Proving Temple's hypothesis for ¹Σ⁺, ³Σ⁺ and ³Π in HeH₄⁴⁺ (line, R = 2 bohr)

Two electrons move in the continuum around fixed nuclei: He, H(1), H(2), H(3) and H(4) lie on a line in that order, with spacing R, where R = 2. In atomic units Ĥ = h₁ + h₂ + 1/r₁₂, with h = −∇²/2 − 2/r_He − 1/r_H(1) − 1/r_H(2) − 1/r_H(3) − 1/r_H(4). Energies omit the nuclear repulsion, 3·1/2 + 2/2 + 2·1/4 + 2/4 + 1/6 + 2/6 + 2/8 = 4.25. The point group is C∞v, of whose rotations about the z axis only multiples of 45° are used to sort the states. In each of the sectors ¹Σ⁺ (totally symmetric), ³Σ⁺ and ³Π (transforming like x), the levels are E₀ ≤ E₁ ≤ …, with each multiplet counted once. How much repulsion must a bound on E₁ keep for Temple's inequality to bound E₀?

Bounds are rounded outwards (lower ones and ρ down, upper ones up). Gaps and widths come from the printed numbers, and the gaps are rounded up.

For a normalized ψ of K symmetrized correlated Gaussians, λ = ⟨Ĥ⟩ is an upper bound and r = (Ĥ − λ)ψ is the residual. If λ < ρ ≤ E₁, then (Ĥ − E₀)(Ĥ − ρ) ≥ 0, which gives Temple's E₀ ≥ λ − ‖r‖²/(ρ − λ). Even with half its kinetic energy, h is certified to stay above −6.7. So with T the electrons' kinetic energy and any s > 0, Ĥ + c ≥ (T + s)/2 for c = 13.4 + s/2. Dividing the product by Ĥ + c discounts the residual's short wavelengths, and gives the weighted bound E₀ ≥ λ − μ(ρ + c)/(ρ − λ) for a certified μ ≥ 2⟨r|(T + s)⁻¹|r⟩. Both norms are rounded up far enough to cover the rounding of λ.

The states of h below −0.85 are counted by the eigenvalues above 1 of its Birman–Schwinger kernel. Expanding that in 1925 Sturmians, with a bound on the rest, shows that eigenvalue number 24 is at most 0.982, so there are only 23: 9×σ + 5×π + 2×δ. Gaussian orbitals |i⟩ approximate those, and 5×σ + 3×π more, marked °, allow for correlation. Bounds on their residuals prove h ≥ Σ eᵢ|i⟩⟨i| − 0.85(1 − P), where P projects on all 34. These are the main ones used below, with their radius about the centre of charge, their mean inverse distance from each kind of centre (which shows where they sit) and their e:

orbital | √⟨r²⟩ | ⟨1/r_He⟩ | ⟨1/r_H(1)⟩ | ⟨1/r_H(2)⟩ | ⟨1/r_H(3)⟩ | ⟨1/r_H(4)⟩ | e
1σ | 3.31 | 1.93 | 0.56 | 0.26 | 0.17 | 0.13 | −3.0724
2σ | 1.76 | 0.40 | 0.82 | 0.85 | 0.43 | 0.23 | −2.3437
3σ | 2.65 | 0.35 | 0.62 | 0.54 | 0.78 | 0.38 | −2.0834
4σ | 3.18 | 0.31 | 0.48 | 0.67 | 0.59 | 0.57 | −1.7794
1π | 2.9 | 0.44 | 0.51 | 0.38 | 0.24 | 0.16 | −1.5385
5σ | 4.1 | 0.23 | 0.30 | 0.42 | 0.61 | 0.81 | −1.3969
2π | 3.2 | 0.34 | 0.34 | 0.41 | 0.37 | 0.24 | −1.3428
6σ | 3.9 | 0.44 | 0.40 | 0.29 | 0.20 | 0.14 | −1.2869
7σ | 4.2 | 0.38 | 0.32 | 0.31 | 0.28 | 0.18 | −1.1573
3π | 3.9 | 0.30 | 0.32 | 0.32 | 0.35 | 0.30 | −1.1207
4π | 4.7 | 0.25 | 0.30 | 0.25 | 0.20 | 0.16 | −0.9179
6π° | 3.6 | 0.55 | 0.37 | 0.38 | 0.31 | 0.20 | −0.7146
13σ° | 4.2 | 1.21 | 0.52 | 0.39 | 0.20 | 0.14 | −0.4974
8π° | 3.9 | 0.47 | 0.38 | 0.43 | 0.31 | 0.19 | −0.4352

Without repulsion a configuration has its bare energy, the sum of its e. A state with an electron outside P is only known to lie above −3.0724 − 0.85 = −3.9224, a ceiling on every bound from these orbitals. Bazley's projection restores part of the repulsion: by Cauchy–Schwarz, 1/r₁₂ is at least the operator that is (Q r₁₂ Q)⁻¹ on a set Q of configurations and 0 elsewhere, so that replacement lowers every level. A bound is set either by an eigenvalue of the matrix inside Q or by something left outside. Q starts from the lowest two configurations. Each later step adds the lowest one outside if that holds the bound down, and otherwise the one that gains most at that step. The first few give a certificate: with their bare energies D on a diagonal and a rounded matrix M ≥ Q r₁₂ Q, completing squares in D + M⁻¹ − x leaves as many negative ones as there are eigenvalues below x. That is done with the exact M⁻¹ and shown rounded, without terms under 0.0005, and rounding M and x can leave it a little below the table's row for the same configurations. The conclusions use each table's last row, and not these short certificates. Each table also shows how far below λ the two bounds on E₀ fall with that ρ, rounded up.

¹Σ⁺ has 14·15/2 (σ⊗σ) + 8·9/2 (π⊗π) + 2·3/2 (δ⊗δ) = 144 configurations. With K = 256 (30 s), λ = −5.18671, ‖r‖² = 0.140, s = 5, c = 15.9 and μ = 1.30×10⁻⁵.

added to Q | its bare energy | ρ set by | ρ | ρ − λ | Temple gap | weighted gap
nothing |  | 1σ 2σ | −5.417 | −0.23029 | no bound | no bound
(1σ)² | −3.0724 − 3.0724 = −6.1448 | Q's matrix | −5.279 | −0.09229 | no bound | no bound
1σ 2σ | −3.0724 − 2.3437 = −5.4161 | 1σ 3σ | −5.156 | 0.03071 | 4.56 | 0.00455
1σ 3σ | −3.0724 − 2.0834 = −5.1558 | Q's matrix | −5.095 | 0.09171 | 1.53 | 0.00154
1σ 13σ° | −3.0724 − 0.4974 = −3.5698 | Q's matrix | −5.093 | 0.09371 | 1.50 | 0.00150
1σ 7σ | −3.0724 − 1.1573 = −4.2297 | Q's matrix | −5.091 | 0.09571 | 1.47 | 0.00147
1σ 6σ | −3.0724 − 1.2869 = −4.3593 | Q's matrix | −5.089 | 0.09771 | 1.44 | 0.00144
all 144 |  | Q's matrix | −5.076 | 0.11071 | 1.27 | 0.00128

In this order it takes two configurations to lift ρ above λ. For the first three, with x = −5.095:

rows of M | rows of M⁻¹, to four decimals | diagonal of D + M⁻¹ − x
1.155  −0.273  −0.154 | 0.8965  0.0967  0.0585 | −0.1533
−0.273  3.295  −1.266 | 0.0967  0.3511  0.1031 | 0.0300
−0.154  −1.266  4.456 | 0.0585  0.1031  0.2557 | 0.1949

The quadratic form is about 0.195(v₃ + 0.300v₁ + 0.529v₂)² − 0.171(v₁ − 0.385v₂)² + 0.0008v₂². Outside Q nothing is below 1σ 4σ at −4.8518, so E₁ ≥ −5.095.

³Σ⁺ has 14·13/2 (σ⊗σ) + 8·7/2 (π⊗π) + 2·1/2 (δ⊗δ) = 120 configurations. With K = 256 (25 s), λ = −5.116922, ‖r‖² = 0.0967, s = 5, c = 15.9 and μ = 1.08×10⁻⁵.

added to Q | its bare energy | ρ set by | ρ | ρ − λ | Temple gap | weighted gap
nothing |  | 1σ 3σ | −5.156 | −0.039078 | no bound | no bound
1σ 2σ | −3.0724 − 2.3437 = −5.4161 | Q's matrix | −5.125 | −0.008078 | no bound | no bound
1σ 3σ | −3.0724 − 2.0834 = −5.1558 | Q's matrix | −4.885 | 0.231922 | 0.417 | 0.000513
1σ 4σ | −3.0724 − 1.7794 = −4.8518 | Q's matrix | −4.880 | 0.236922 | 0.409 | 0.000503
2σ 4σ | −2.3437 − 1.7794 = −4.1231 | Q's matrix | −4.880 | 0.236922 | 0.409 | 0.000503
3σ 4σ | −2.0834 − 1.7794 = −3.8628 | Q's matrix | −4.880 | 0.236922 | 0.409 | 0.000503
2σ 5σ | −2.3437 − 1.3969 = −3.7406 | Q's matrix | −4.879 | 0.237922 | 0.407 | 0.000501
all 120 |  | Q's matrix | −4.872 | 0.244922 | 0.395 | 0.000487

In this order it takes two configurations to lift ρ above λ. For the first three, with x = −4.881:

rows of M | rows of M⁻¹, to four decimals | diagonal of D + M⁻¹ − x
3.44  −1.16  −0.12 | 0.3238  0.0944  0.0355 | −0.2113
−1.16  4.55  −1.52 | 0.0944  0.2714  0.0825 | −0.0034
−0.12  −1.52  5.14 | 0.0355  0.0825  0.2198 | 0.2490

The quadratic form is about 0.249(v₃ + 0.142v₁ + 0.331v₂)² − 0.216(v₁ − 0.382v₂)² + 0.0008v₂². Outside Q nothing is below 1σ 5σ at −4.4693, so E₁ ≥ −4.881, against the table's −4.880.

³Π has 14·8 (σ⊗π) + 8·2 (π⊗δ) = 128 configurations. With K = 256 (50 s), λ = −4.28138, ‖r‖² = 0.103, s = 5, c = 15.9 and μ = 2.38×10⁻⁵. This ψ also reaches ³Φ, which Bazley's bound puts above −3.9224.

added to Q | its bare energy | ρ set by | ρ | ρ − λ | Temple gap | weighted gap
nothing |  | 1σ 2π | −4.416 | −0.13462 | no bound | no bound
1σ 1π | −3.0724 − 1.5385 = −4.6109 | Q's matrix | −4.270 | 0.01138 | 9.06 | 0.02433
1σ 2π | −3.0724 − 1.3428 = −4.4152 | 1σ 3π | −4.194 | 0.08738 | 1.18 | 0.00319
1σ 3π | −3.0724 − 1.1207 = −4.1931 | Q's matrix | −4.125 | 0.15638 | 0.659 | 0.00180
1σ 6π° | −3.0724 − 0.7146 = −3.7870 | Q's matrix | −4.123 | 0.15838 | 0.651 | 0.00177
1σ 4π | −3.0724 − 0.9179 = −3.9903 | Q's matrix | −4.121 | 0.16038 | 0.643 | 0.00175
1σ 8π° | −3.0724 − 0.4352 = −3.5076 | Q's matrix | −4.120 | 0.16138 | 0.639 | 0.00174
all 128 |  | Q's matrix | −4.111 | 0.17038 | 0.605 | 0.00165

In this order it takes one configuration to lift ρ above λ. For the first three, with x = −4.127:

rows of M | rows of M⁻¹, to four decimals | diagonal of D + M⁻¹ − x
2.94  −0.97  0.04 | 0.3696  0.0902  0.0226 | −0.1143
−0.97  4.33  −1.42 | 0.0902  0.2766  0.0777 | −0.0116
0.04  −1.42  5.01 | 0.0226  0.0777  0.2214 | 0.1553

The quadratic form is about 0.155(v₃ + 0.146v₁ + 0.500v₂)² − 0.118(v₁ − 0.671v₂)² + 0.0025v₂². Outside Q nothing is below 1σ 4π at −3.9903, so E₁ ≥ −4.127, against the table's −4.125.

Below, E₀ is enclosed by λ and the smallest gap. Separate Ritz calculations bound E₁ from above. The width of E₀'s enclosure is given relative to the ionization energy (the ion's ground energy, from a separate trial function, less this level's upper bound: −3.069 + 5.186 = 2.117 for ¹Σ⁺, −3.069 + 5.116 = 2.047 for ³Σ⁺, −3.069 + 4.281 = 1.212 for ³Π).

sector | leading configurations of E₀ → E₁ (uncertified) | E₀ | width | E₁ | E₁ − E₀
¹Σ⁺ | 1σ 2σ (49%) → 1σ 3σ (42%) | [−5.18799, −5.18671] | 0.060% | [−5.076, −5.046] | [0.110, 0.142]
³Σ⁺ | 1σ 2σ (85%) → 1σ 3σ (72%) | [−5.117409, −5.116922] | 0.024% | [−4.872, −4.864] | [0.244, 0.254]
³Π | 1σ 1π (65%) → 1σ 2π (45%) | [−4.28303, −4.28138] | 0.14% | [−4.111, −4.100] | [0.170, 0.184]

The lowest triplet is ³Σ⁺, as the same methods give ³Π ≥ −4.28303 and at least −3.9224 in every other sector.